Power iteration with two-sided bounds for Rydberg atoms with blockade on a square antiprism

The bonds ⟨ij⟩ are 1–2, 1–3, 1–7, 1–8, 2–3, 2–4, 2–8, 3–4, 3–5, 4–5, 4–6, 5–6, 5–7, 6–7, 6–8, 7–8. Each atom is 0 or 1 (excited, at energy δ), and bonded atoms are never both excited. Each allowed flip has amplitude −g. Enclose the lowest eigenvalue E₀ for
  (a) g = 3; δ = −1
  (b) g = 1; δ = 2
  (c) g = 2; δ = −3
  (d) g = 3; δ = 4

Bounds are rounded outwards (lower ones down, upper ones up). Percentages come from the rounded numbers as printed.

(a) No off-diagonal element is positive, so by Perron–Frobenius some ground state is nonnegative and has every symmetry. Up to the site permutations (1 2 3 4 5 6 7 8) and (1 3)(4 8)(5 7), the amplitudes (with their weights) are ψ₁ on 00000000 (1), ψ₂ on 10000000 (8), ψ₃ on 10010000 (8), ψ₄ on 10001000 (4). The weight w counts the configurations that share an amplitude. H is symmetric for the squared norm Σ wψ², and ⟨H⟩ = Σ wψ(Hψ)/Σ wψ². On the amplitudes, H acts as
  (Hψ)₁ = −24ψ₂
  (Hψ)₂ = −3ψ₁ − ψ₂ − 6ψ₃ − 3ψ₄
  (Hψ)₃ = −6ψ₂ − 2ψ₃
  (Hψ)₄ = −6ψ₂ − 2ψ₄

For any positive ψ, E₀ lies between the least and the greatest ratio Hψ/ψ (Collatz–Wielandt), taken entry by entry. A well-chosen constant minus H amplifies the ground state. Apply 1 − H repeatedly, removing common factors. Each row gives valid bounds, rounded outwards, with the first entry that sets each, and the best are kept:
ψ | Hψ | least ratio | greatest ratio
(1, 1, 1, 1) | (−24, −13, −8, −8) | −24.0000 (ψ₁) | −8.0000 (ψ₃)
(25, 14, 9, 9) | (−336, −170, −102, −102) | −13.4400 (ψ₁) | −11.3333 (ψ₃)
(361, 184, 111, 111) | (−4416, −2266, −1326, −1326) | −12.3153 (ψ₂) | −11.9459 (ψ₃)
The last ψ has ⟨H⟩ = −6695960/549021 ≤ −12.1961.

Hence −12.3153 ≤ E₀ ≤ −12.1961, a gap of 1.2% of the trial energy's depth below the best unsymmetrized configuration (at −2). Numerically (uncertified) E₀ ≈ −12.1979, so the lower bound has 98% of the slack.

(b) Now
  (Hψ)₁ = −8ψ₂
  (Hψ)₂ = −ψ₁ + 2ψ₂ − 2ψ₃ − ψ₄
  (Hψ)₃ = −2ψ₂ + 4ψ₃
  (Hψ)₄ = −2ψ₂ + 4ψ₄

Apply 4 − H repeatedly:
ψ | Hψ | least ratio | greatest ratio
(1, 1, 1, 1) | (−8, −2, 2, 2) | −8.0000 (ψ₁) | 2.0000 (ψ₃)
(6, 3, 1, 1) | (−24, −3, −2, −2) | −4.0000 (ψ₁) | −1.0000 (ψ₂)
(16, 5, 2, 2) | (−40, −12, −2, −2) | −2.5000 (ψ₁) | −1.0000 (ψ₃)
(52, 16, 5, 5) | (−128, −35, −12, −12) | −2.4616 (ψ₁) | −2.1875 (ψ₂)
(336, 99, 32, 32) | (−792, −234, −70, −70) | −2.3637 (ψ₂) | −2.1875 (ψ₃)
The last ψ has ⟨H⟩ = −478320/203592 ≤ −2.3494.

Hence −2.3637 ≤ E₀ ≤ −2.3494, a gap of 0.61% of the trial energy's depth below the best unsymmetrized configuration (at 0). Numerically E₀ ≈ −2.3497, so the lower bound has 98% of the slack.

(c) Now
  (Hψ)₁ = −16ψ₂
  (Hψ)₂ = −2ψ₁ − 3ψ₂ − 4ψ₃ − 2ψ₄
  (Hψ)₃ = −4ψ₂ − 6ψ₃
  (Hψ)₄ = −4ψ₂ − 6ψ₄

Apply 1 − H repeatedly:
ψ | Hψ | least ratio | greatest ratio
(1, 1, 1, 1) | (−16, −11, −10, −10) | −16.0000 (ψ₁) | −10.0000 (ψ₃)
(17, 12, 11, 11) | (−192, −136, −114, −114) | −11.3334 (ψ₂) | −10.3636 (ψ₃)
(209, 148, 125, 125) | (−2368, −1612, −1342, −1342) | −11.3302 (ψ₁) | −10.7360 (ψ₃)
The last ψ has ⟨H⟩ = −4416520/406413 ≤ −10.8670.

Hence −11.3302 ≤ E₀ ≤ −10.8670, a gap of 9.5% of the trial energy's depth below the best unsymmetrized configuration (at −6). Numerically E₀ ≈ −10.8709, so the lower bound has over 99% of the slack.

(d) Now
  (Hψ)₁ = −24ψ₂
  (Hψ)₂ = −3ψ₁ + 4ψ₂ − 6ψ₃ − 3ψ₄
  (Hψ)₃ = −6ψ₂ + 8ψ₃
  (Hψ)₄ = −6ψ₂ + 8ψ₄

Apply 9 − H repeatedly:
ψ | Hψ | least ratio | greatest ratio
(1, 1, 1, 1) | (−24, −8, 2, 2) | −24.0000 (ψ₁) | 2.0000 (ψ₃)
(33, 17, 7, 7) | (−408, −94, −46, −46) | −12.3637 (ψ₁) | −5.5294 (ψ₂)
(705, 247, 109, 109) | (−5928, −2108, −610, −610) | −8.5345 (ψ₂) | −5.5963 (ψ₃)
The last ψ has ⟨H⟩ = −9142528/1127669 ≤ −8.1074.

Hence −8.5345 ≤ E₀ ≤ −8.1074, a gap of 5.3% of the trial energy's depth below the best unsymmetrized configuration (at 0). Numerically E₀ ≈ −8.1622, so the lower bound has 87% of the slack.